Two electrons in a one-dimensional trap, between two solvable couplings

Two electrons in ℝ have H = ½(p₁² + p₂² + r₁² + r₂²) + V in oscillator units, with V = 9/r at distance r. In effective atomic units that is ω = 1/81. E is the lowest level with odd relative parity (a triplet) and an unexcited centre of mass.

Bounds are rounded outwards (lower ones down, upper ones up), and λ's fraction of the way between the solvable couplings is rounded down. Relative errors come from the printed numbers.

Write the state as f(r) times the free r exp(−r²/4). On f, H = 2 + K + V, and means ⟨…⟩ have the weight r² exp(−r²/2). Here Krᵏ = k rᵏ − k(k + 1) rᵏ⁻². With V = λ/r and ε = E − 2, f = Σcₖrᵏ needs k(k + 1)cₖ = λcₖ₋₁ + (k − 2 − ε)cₖ₋₂, with c₀ = 1.

To end at degree 4 the series needs ε = 4, and then c₁ = (1/2)λ, c₂ = −2/3 + (1/12)λ², c₃ = −(13/72)λ + (1/144)λ³, c₄ = 1/15 − (5/288)λ² + (1/2880)λ⁴ and c₅ = (89/10800)λ − (7/8640)λ³ + (1/86400)λ⁵. The largest zero of c₅, λ² = 35 + √513, λ ≈ 7.592727, gives the nodeless ground state f ≈ 1 + 3.796r + 4.137r² + 1.669r³ + 0.2198r⁴.

To end at degree 5 the series needs ε = 5, and then c₁ = (1/2)λ, c₂ = −5/6 + (1/12)λ², c₃ = −(17/72)λ + (1/144)λ³, c₄ = 1/8 − (7/288)λ² + (1/2880)λ⁴, c₅ = (43/2160)λ − (11/8640)λ³ + (1/86400)λ⁵ and c₆ = −1/336 + (191/181440)λ² − (1/25920)λ⁴ + (1/3628800)λ⁶. The largest zero of c₆, λ ≈ 10.21769, gives likewise f ≈ 1 + 5.109r + 7.867r² + 4.995r³ + 1.372r⁴ + 0.1343r⁵.

ε(λ) is concave, being a minimum of linear functions, and λ = 9 lies at least 0.53611 of the way from 7.592727 to 10.21769, so ε ≥ 4 + 0.53611 ≥ 4.536. The two exact states, used as trial states, give the tangents 4 + 1.407273 × 0.400432 ≤ 4.5636 and 5 − 1.21769 × 0.363788 ≤ 4.5571, whose slopes are their means of 1/r. The chord can be rescaled. Give the first problem 0.47 of the relative kinetic energy and 0.442 of the trap, and the second the rest. They use 7.592727(0.47³ × 0.442)^¼ + 10.21769(0.53³ × 0.558)^¼ ≈ 8.9997 of λ, so ε ≥ (11/2)√(0.47 × 0.442) + (13/2)√(0.53 × 0.558) − 3/2 ≥ 4.5416.

At λ = 9 itself, take ε = 4.528, the best from a scan, and stop at degree 5, working with exact coefficients and rounding only for display:
f ≈ 1 + 4.5r + 5.9953r² + 3.1735r³ + 0.67026r⁴ + 0.039443r⁵
(K + V − 4.528)f ≈ 0.001083r⁴ + 0.01862r⁵.
Both are positive, so Barta gives ε ≥ 4.528.
With 4.701 and degree 4:
f ≈ 1 + 4.5r + 5.9665r² + 3.087r³ + 0.58337r⁴
(K + V − 4.701)f ≈ −0.0006194r³ − 0.4089r⁴.
Their signs differ everywhere, so the mean energy is lower and ε ≤ 4.701.

⟨Krᵏ⟩ = 0 and ⟨r⟩ = μ = 2√(2/π) ≈ 1.595769 give ⟨r²⟩ = 3, ⟨r³⟩ = 4μ, ⟨r⁴⟩ = 15, ⟨r⁵⟩ = 24μ, ⟨r⁶⟩ = 105, ⟨r⁷⟩ = 192μ and ⟨r⁸⟩ = 945, and so on. So Barta's unrounded f has ⟨f²⟩ ≈ 7402.3, mean 4.528 + 0.0200149 and variance 0.000103. The series ends at degree 6 with one change of sign at λ ≈ 8.144, where the second level is therefore at least 6, and it rises with λ, so Temple subtracts 0.000103/(6 − 4.5480149).

Against the estimate ε ≈ 4.54795703 from 14 powers:
method | ε | relative error
chord | ≥ 4.536 | 0.26%
rescaled chord | ≥ 4.5416 | 0.14%
series of degree 5 | ≥ 4.528 | 0.44%
Temple | ≥ 4.547943 | 0.00031%
better tangent | ≤ 4.5571 | 0.20%
series of degree 4 | ≤ 4.701 | 3.4%
mean of Barta's f | ≤ 4.548015 | 0.0013%
Hence 6.547943 ≤ E ≤ 6.548015.